Ground state of 25 particles with the Riesz repulsion 1/r² on a spherical cap

25 identical classical particles lie on the part z ≥ 1/2 of the sphere ρ² + z² = 1 (ρ is the distance from the z axis). Each of the 300 pairs adds v = 1/r², with r the straight-line distance. Enclose the lowest energy E₀ over all configurations.

Bounds, including the cost of any other n, are rounded outwards (lower ones down, upper ones up). Gaps come from the printed bounds, and shares of the gap are rounded so that they add up.

The tangent in r² at r = 1.25 gives v ≥ 1.28 − 0.4096r² (rounded outwards). All points lie in a ball of squared radius 0.75, so Σ_pairs r² ≤ 468.75, and E₀ ≥ 192. A regular 25-gon at ρ = 0.86 has the distances 0.216, 0.428, 0.633, 0.829, 1.011, 1.177, 1.325, 1.452, 1.556, 1.636, 1.69, 1.717. Unrounded, they give v = 21.5, 5.47, 2.49, 1.46, 0.978, 0.721, 0.569, 0.474, 0.413, 0.374, 0.350, 0.339, so E₀ ≤ 879.

The best of 600 numerical descents (point group Cs), with its particles grouped by place on the meridian, and with distances and energies from the unrounded positions:
particles | ρ | z | azimuths φ (°) | nearest r | Σv within
2 | 0.201 | 0.98 | 54 235 | 0.401 | 6.20387
8 | 0.56 to 0.59 | 0.8 to 0.83 | 32 78 122 166 211 257 302 347 | 0.41 to 0.42 | 63.22414
15 | 0.866 | 0.5 | 0 24 48 72 97 121 144 168 192 216 240 265 289 313 336 | 0.35 to 0.36 | 186.71363
Pairs between rows add 48.28495 (1 with 2), 31.26211 (1 with 3), 189.45135 (2 with 3). The total, verified and rounded up, gives E₀ ≤ 525.15.

Let K(x, x′) = Σ_m K_m(s, s′) cos m(φ − φ′), s being the place on the meridian. If each K_m is a positive semidefinite form in a few functions of s, then Σ_ij K, with i = j included, is a sum of squares. Subtracting it and sharing the one-body terms among the pairs gives E₀ ≥ 300 min [v − 2K(x, x′) + W(x) + W(x′)] with W = −K(x, x)/24. With functions adapted to the trial configuration above, a semidefinite program picks K at sampled positions, and the minimum is then bounded rigorously on small cells that cover all positions. Its dual, the relaxed optimum, is a pair distribution that no configuration need have. The table gives its (uncertified) particle count and mean z in zones cut midway between the rows above. Gaps are relative to 25a|v′(a)| = 386, with a = 0.360 the median nearest distance.
functions for m = 0, 1, … | relaxed optimum | lower bound | gap | seconds
4 2 2 1 | 1.77 at 0.96, 0.26 at 0.83, 22.97 at 0.5 | 346 | 46% | 5.4
5 3 3 2 2 1 1 | 1.03 at 0.99, 5.29 at 0.87, 18.68 at 0.5 | 462.9 | 16% | 4.7
6 5 4 4 3 3 2 2 1 1 1 | 1.62 at 0.98, 7.27 at 0.83, 16.11 at 0.5 | 514.9 | 2.7% | 5.9
8 7 6 6 5 5 4 4 3 3 3 2 2 1 1 1 | 2.05 at 0.98, 7.8 at 0.82, 15.15 at 0.5 | 524.67 | 0.12% | 8.5
11 10 9 8 8 7 7 6 6 5 5 5 4 4 3 3 2 2 1 1 1 1 | 2.04 at 0.98, 7.81 at 0.82, 15.15 at 0.5 | 524.75 | 0.10% | 20

A harmonic costs nothing on a thin ring where its own sum vanishes. On the trial's largest row, the unrounded angles give Σ_ij cos m(φ − φ′) = 0.0003, 0.01, 2×10⁻⁶, 6×10⁻⁵, 0.0002, 0.002, 0.01, 0.01, 0.005, 0.0004, 5×10⁻⁵, 0.0002, 0.32, 0.06 for m = 1 to 14. Of the best kernel's gap of 0.40 (with shares from unrounded values), 26% is the trial's Σ_ij K, led by m = 0 (10%) and m = 8 (4%). Passing from sampled positions to whole cells loses 59%, and the rest is pairs above the minimum.

The number n of particles with z > cos(13π/48) ≈ 0.659 is 10 in the trial and 9.85 in the best kernel's relaxed optimum. Once n is fixed, pairs with two, one or no particles there can have separate minima. For n = 10 a new kernel gives 45 × 1.78763 + 150 × 1.75398 + 105 × 1.72658 ≥ 524.83. One more kernel is made for n = 0 to 9 together and one for n = 11 to 25 together (64 s in all), and each n takes the best bound from any kernel, the earlier ones included:
n | E, at least
0 to 7 | 534.22
8 | 530.75
9 | 526.60
10 | 524.83
11 | 527.62
12 | 532.16
13 to 25 | 536.54
Every ground state thus has n = 10, and any other n costs at least 1.4 more. In all, 524.83 ≤ E₀ ≤ 525.15, a gap of 0.083% against the tangent's 86%.